Two strictly correlated electrons in a harmonic dot

In the continuous plane, two electrons have the angle-averaged density ρ of oscillator orbitals of unit length. By radial nodes and angular momentum, the occupations are 1 in (0, 0) and 1 in (0, 1). Pairs at distance d repel with w = exp(−d/2)/d. V is the least mean repulsion of any plan, a joint distribution of the two positions with density ρ.

Bounds on the repulsion are rounded outwards (lower ones down, upper ones up). Gaps come from the printed numbers.

The distance is at most r₁ + r₂, with equality on opposite sides of the centre. Its mean is therefore at most ∫rρ ≈ 1·0.8862 + 1·1.329 ≈ 2.215, and as w is falling and convex, V ≥ w(∫rρ) ≥ 0.149. Convexity also makes it best to match small radii with large ones, since swapping partners brings two distances closer together whenever one pair has both larger radii. With N(r) the mean number within r, the optimal plan has N(r₁) = t and N(r₂) = 2 − t, for t uniform in (0, 1). The two radii meet at r = 1.07.

To bound its energy, cut t into K equal slices. Since w is convex, a pair's mean repulsion in a slice is at least w at its mean distance (Jensen), and at most the chord of w there, drawn across all distances that the positions' ranges allow (w at the least, if they are unbounded). For K = 5, with the chords from unrounded radii:
t | inner radius | outer radius | mean distance | repulsion ≥ | ≤
0 to 0.2 | 0 to 0.449 | 1.81 to ∞ | 0.2985 + 2.097 | 0.126 | 0.224
0.2 to 0.4 | 0.449 to 0.640 | 1.55 to 1.81 | 0.549 + 1.67 | 0.148 | 0.154
0.4 to 0.6 | 0.640 to 0.794 | 1.36 to 1.55 | 0.719 + 1.45 | 0.155 | 0.159
0.6 to 0.8 | 0.794 to 0.934 | 1.21 to 1.36 | 0.8650 + 1.286 | 0.158 | 0.161
0.8 to 1 | 0.934 to 1.07 | 1.07 to 1.21 | 1.002 + 1.140 | 0.159 | 0.162

Averaging over the slices, with the last upper bound standing for V in gap/V:
K | V ≥ | V ≤ | gap/V | time
1 | 0.149 | 0.547 | 265% | <0.01 s
2 | 0.149 | 0.253 | 69% | <0.01 s
5 | 0.1492 | 0.1720 | 15% | <0.01 s
20 | 0.14997 | 0.15243 | 1.6% | 0.03 s
100 | 0.150023 | 0.150258 | 0.16% | 0.1 s
500 | 0.1500315 | 0.1500581 | 0.018% | 0.7 s

The dual certificate is the Kantorovich potential u, with u′(r) = w′(r + f), where f is the partner's radius, and u(∞) = 0. Then u(r₁) + u(r₂) − w(d) is greatest on the plan, where it equals 0.438, so V = ∫ρu − 0.438. Uncertified values:
r | N(r) | f | w(r + f) | u(r) | u(f)
0.1 | 0.010 | 2.60 | 0.096 | 0.431 | 0.102
0.22 | 0.048 | 2.23 | 0.120 | 0.420 | 0.138
0.39 | 0.152 | 1.90 | 0.139 | 0.399 | 0.177
0.55 | 0.299 | 1.665 | 0.149 | 0.377 | 0.209
0.68 | 0.449 | 1.50 | 0.154 | 0.359 | 0.234
0.79 | 0.594 | 1.37 | 0.157 | 0.342 | 0.253
0.9 | 0.750 | 1.25 | 0.159 | 0.325 | 0.272
1 | 0.896 | 1.14 | 0.160 | 0.310 | 0.288
1.1 | 1.043 | 1.04 | 0.160 | 0.294 | 0.303
1.3 | 1.319 | 0.852 | 0.158 | 0.264 | 0.333
1.5 | 1.552 | 0.679 | 0.154 | 0.233 | 0.359
1.9 | 1.848 | 0.390 | 0.139 | 0.177 | 0.399